The vertical singlet–triplet gap of tetrafluoroethylene, by partitioning

Tetrafluoroethylene, C₂F₄, has the SMILES FC(F)=C(F)F, whose order numbers its heavy atoms. It is held planar, with these (y, z) in Å and their images under y → −y and z → −z: F1 (1.11, 1.39), C2 (0, 0.66). Ĥ is the Coulomb Hamiltonian of 36 electrons (12 more are frozen) in 20 orbitals: 3ag² 3b₁u² 2b₂u² 2b₃g² 4ag² 4b₁u² 5ag² 3b₂u² 1b₃u² 3b₃g² 1b₂g² 5b₁u² 1b₁g² 1au² 4b₂u² 4b₃g² 6ag² 2b₃u² of Hartree–Fock (RHF) in cc-pVDZ, and the lowest 2 of the 6 virtual combinations closest to the STO-3G space. Its rounded integrals define a finite-basis problem, not the continuum one. Energies are in mEh, with totals counted from E(RHF) = −473.439 Eh. The Fock levels are 3ag −1726, 3b₁u −1711, 2b₂u −1666, 2b₃g −1656, 4ag −1106, 4b₁u −914, 5ag −859, 3b₂u −838, 1b₃u −799, 3b₃g −783, 1b₂g −758, 5b₁u −734, 1b₁g −712, 1au −706, 4b₂u −690, 4b₃g −676, 6ag −673, 2b₃u −406, 2b₂g 228 and 5b₂u 353. Percentages are uncertified weights of vectors in excitations i → a of the RHF determinant (only the largest are listed). The active orbitals are then relaxed to minimize the mean energy of the two states below (CASSCF), and keep their names.

Bound G = E(triplet) − E(singlet) between the lowest states of each spin in these orbitals (labels in D₂h), from growing sets of perturbatively selected configurations. Bounds are rounded outwards. Widths are taken from the printed bounds; other table entries, intermediate steps and diagnostics use unrounded values.

As an exception, the bounds on G come from the printed bounds on the two energies. The Ritz bound U is rounded up.

Each set starts from the heaviest configuration in its spin's lowest state, as found by an untimed diagonalization. The kept configurations give a Ritz bound U, with residual r. Replacing Ĥ's block among the others by anything smaller gives a lower bound, as a small Schur complement. Two choices are a flat floor q, and a scaled diagonal U + κ(D − U), with D each configuration's mean energy. The best q and κ are found from that whole block, and proved by Cholesky factorizations. For small r, the scaled bound is usually about U − e₂/κ, where e₂ = Σr²/(D − U) is the second-order correction.

The singlet (1790 ¹Ag states) starts from RHF's occupations. Its largest second-order terms are 24.9 (2b₃u² → 2b₂g²), 3.59 (1b₃u 2b₃u → 2b₂g²) and 2.26 (3b₂u 1b₂g → 2b₂g 5b₂u). With a residual norm of 233.58 and q = 580, the flat bound is 291.47 − √(288.53² + 233.58²) ≈ −79.8.
kept | ms | U | ‖r‖ | q | flat bound | e₂ | κ | scaled bound | state that limits κ
1 | 1600 | 3.0 | 234 | 580 | −79.8 | 48.3 | 0.69 | −60.5 | 28% 4b₃g² → 2b₂g²
8 | 1700 | −30.6 | 153 | 640 | −64.1 | 12.0 | 0.69 | −48.1 | 27% 4b₃g² → 2b₂g²
28 | 1600 | −38.4 | 94.7 | 645 | −52.4 | 3.85 | 0.69 | −44.3 | 27% 4b₃g² → 2b₂g²
108 | 1500 | −41.60 | 36.4 | 1067 | −42.88 | 0.456 | 0.70 | −42.29 | 27% 4b₃g² → 2b₂g²
316 | 1600 | −41.988 | 11.6 | 1150 | −42.107 | 0.0366 | 0.70 | −42.043 | 24% 5b₁u 4b₃g 6ag → 2b₂g² 5b₂u
807 | 3000 | −42.021 | 2.20 | 1217 | −42.027 | 0.00113 | 0.72 | −42.025 | 9.1% 5b₁u 4b₂u 4b₃g 6ag → 2b₂g² 5b₂u²
With 316 kept, the scaled bound is 0.020 under the uncertified −42.023, and the flat one 0.084.

The triplet (2274 ³B₁u states) starts from 2b₃u → 2b₂g. Its largest second-order terms are 11.0 (1b₃u → 2b₂g), 3.02 (3b₂u 1b₃u → 2b₂g 5b₂u) and 2.08 (3b₂u² 2b₃u → 2b₂g 5b₂u²). With a residual norm of 207.30 and q = 604, the flat bound is 389.03 − √(214.97² + 207.30²) ≈ 90.3.
kept | ms | U | ‖r‖ | q | flat bound | e₂ | κ | scaled bound | state that limits κ
1 | 4900 | 174.1 | 207 | 604 | 90.3 | 33.0 | 0.68 | 128.8 | 62% 4b₃g → 5b₂u
8 | 3900 | 160.6 | 168 | 620 | 105.2 | 14.9 | 0.68 | 138.9 | 61% 4b₃g → 5b₂u
33 | 12000 | 151.8 | 108 | 622 | 126.7 | 5.24 | 0.69 | 144.0 | 59% 4b₃g → 5b₂u
128 | 6500 | 147.28 | 37.6 | 640 | 143.94 | 0.571 | 0.69 | 146.42 | 53% 4b₃g → 5b₂u
389 | 6700 | 146.783 | 10.5 | 1123 | 146.660 | 0.0334 | 0.71 | 146.733 | 14% 5b₁u 4b₂u 6ag → 2b₂g² 5b₂u
1024 | 7500 | 146.752 | 1.39 | 1141 | 146.747 | 0.000495 | 0.73 | 146.750 | 16% 4b₂u 4b₃g → 2b₂g²
With 389 kept, the scaled bound is 0.018 under the uncertified 146.751, and the flat one 0.091. Ignoring the signs outside the kept 389, as Gershgorin's discs do, would cut κ from 0.71 to −0.31.

Factorizations show that no other symmetry of either spin in this space falls below its bound. Row by row, with the better lower bound, G lies in [125.8, 234.6], [169.5, 208.7], [182.4, 196.1], [188.02, 189.57], [188.721, 188.826] and [188.771, 188.777]. The last is [5.1367, 5.1369] eV, with a width of 0.0032% of the uncertified |G| = 188.8 mEh. In this space the singlet is lower, as row 1 is the first to show.